Glauber dynamics of the Ising antiferromagnet on the ruby lattice 3.4.6.4

Every site of the ruby lattice 3.4.6.4 (each site has 2 hexagon bonds and 2 triangle bonds) has a spin + or −. A configuration's weight has a factor 5/6 per hexagon bond with equal spins and 1/6 per triangle bond with equal spins. At rate 1 each site is redrawn given the rest. Bound the generator's least nonzero decay rate Δ, for all large periodic systems whose sides are multiples of 6 cells.

All bounds and ranges are rounded outwards (lower limits down, upper ones up). The percentage width comes from the printed bounds.

Dobrushin's bound. A one-site difference between two coupled copies heals at rate 1. It spreads to a neighbour no faster than its influence, the total variation by which it changes that neighbour's law. So Δ ≥ 1 − Σ influence. Throughout, outside neighbours are treated as independent, even if shared or adjacent, which only adds cases. A site's law, as one neighbour (the partner) changes, with one row for each value of its odds:
other neighbours | odds +:− without the partner | P(+) if the partner is +, − | influence (decimals rounded up)
hexagon bond:
hexagon +, triangle ++ | 5:216 | 25/1321, 1/37 | 396/48877
hexagon +, triangle +− | 5:6 | 25/61, 1/2 | 11/122
hexagon +, triangle −− | 30:1 | 25/26, 36/37 | 11/962
hexagon −, triangle ++ | 1:30 | 1/37, 1/26 | 11/962
hexagon −, triangle +− | 6:5 | 1/2, 36/61 | 11/122
hexagon −, triangle −− | 216:5 | 36/37, 1296/1321 | 396/48877
triangle bond:
hexagon ++, triangle + | 25:216 | 25/1321, 25/61 | 0.3910
hexagon ++, triangle − | 25:6 | 25/61, 25/26 | 875/1586
hexagon +−, triangle + | 1:6 | 1/37, 1/2 | 35/74
hexagon +−, triangle − | 6:1 | 1/2, 36/37 | 35/74
hexagon −−, triangle + | 6:25 | 1/26, 36/61 | 875/1586
hexagon −−, triangle − | 216:25 | 36/61, 1296/1321 | 0.3910
With the largest influences rounded up, 1 − (2·11/122 + 2·0.5518) is about −0.28, so it fails.

Pairs. Minus the generator is a sum H of projectors hₓ = 1 − (conditional average over site x), which commute unless adjacent, so H² ≥ H + Σ{h,h′} over bonds. Also {h,h′} ≥ −c(h + h′), with c the two sites' maximal correlation given the rest. The largest distinct values:
bond | their odds without each other | joint weights | c²
hexagon | 5:6, 5:6 | [[25,36], [36,36]] | 396²/(61·72·61·72) = 121/14884
triangle | 25:6, 25:6 | [[625,900], [900,36]] | 787500²/(1525·936·1525·936) = 0.3044
So the largest c on each bond equals the largest influence, and this gains nothing on Dobrushin.

Clusters. A semidefinite program shares the products in H² among the bonds and the connected sets of k sites, so that each set's Σb{h,h′} + Σah is ≥ 0 for every boundary. Then Δ ≥ 1 − Σa, summed over the sets that contain a site.
k | shapes | boundary cases | Δ ≥ (each a constant) | Δ ≥ (each a depends on the neighbours) | unknowns in the latter | seconds
2 | 2 | 42 | fails (≈ −0.28) | fails (≈ −0.12) | 24 | 0.03
3 | 3 | 259 | 0.347 | 0.362 | 100 | 0.5
4 | 7 | 1645 | 0.370 | 0.381 | 273 | 25
Without the positive products of non-neighbours, k = 4 gives 0.365.

Upper bound. Δ ≤ ⟨H²⟩/⟨H⟩ for any test function. Take Σεₓuₓ, with u = 1, −1 on +, − and ε having phases in multiples of π/3 whose differences have mean cosine −1 on hexagon bonds and −1/2 on triangle bonds (averaging over the pattern's symmetric images gives every such bond that mean). With dₓ = hₓuₓ, the ratio is 1 + 2Σ_bonds Re(ε*ε′)⟨dd′⟩/Σ_sites |ε|²⟨d²⟩. Each average lies between its extremes over all boundary conditions of a surrounding patch:
patch | ⟨d²⟩ | ⟨dd′⟩ hexagon | ⟨dd′⟩ triangle | Δ ≤
8 sites (0.01 s) | 0.669 to 0.692 | 0.0413 to 0.0442 | 0.306 to 0.328 | 0.439
10 sites (0.02 s) | 0.678 to 0.689 | 0.0414 to 0.0437 | 0.315 to 0.32 | 0.423
14 sites (0.03 s) | 0.683 to 0.689 | 0.0426 to 0.0435 | 0.3178 to 0.3184 | 0.416
20 sites (1 s) | 0.6847 to 0.6853 | 0.0429 to 0.0435 | 0.3178 to 0.3184 | 0.412
Per cell, the last is 1 + (−12·0.0429 − 6·0.3178)/(6·0.6853). So 0.381 ≤ Δ ≤ 0.412, a width of 7.5% of the upper bound.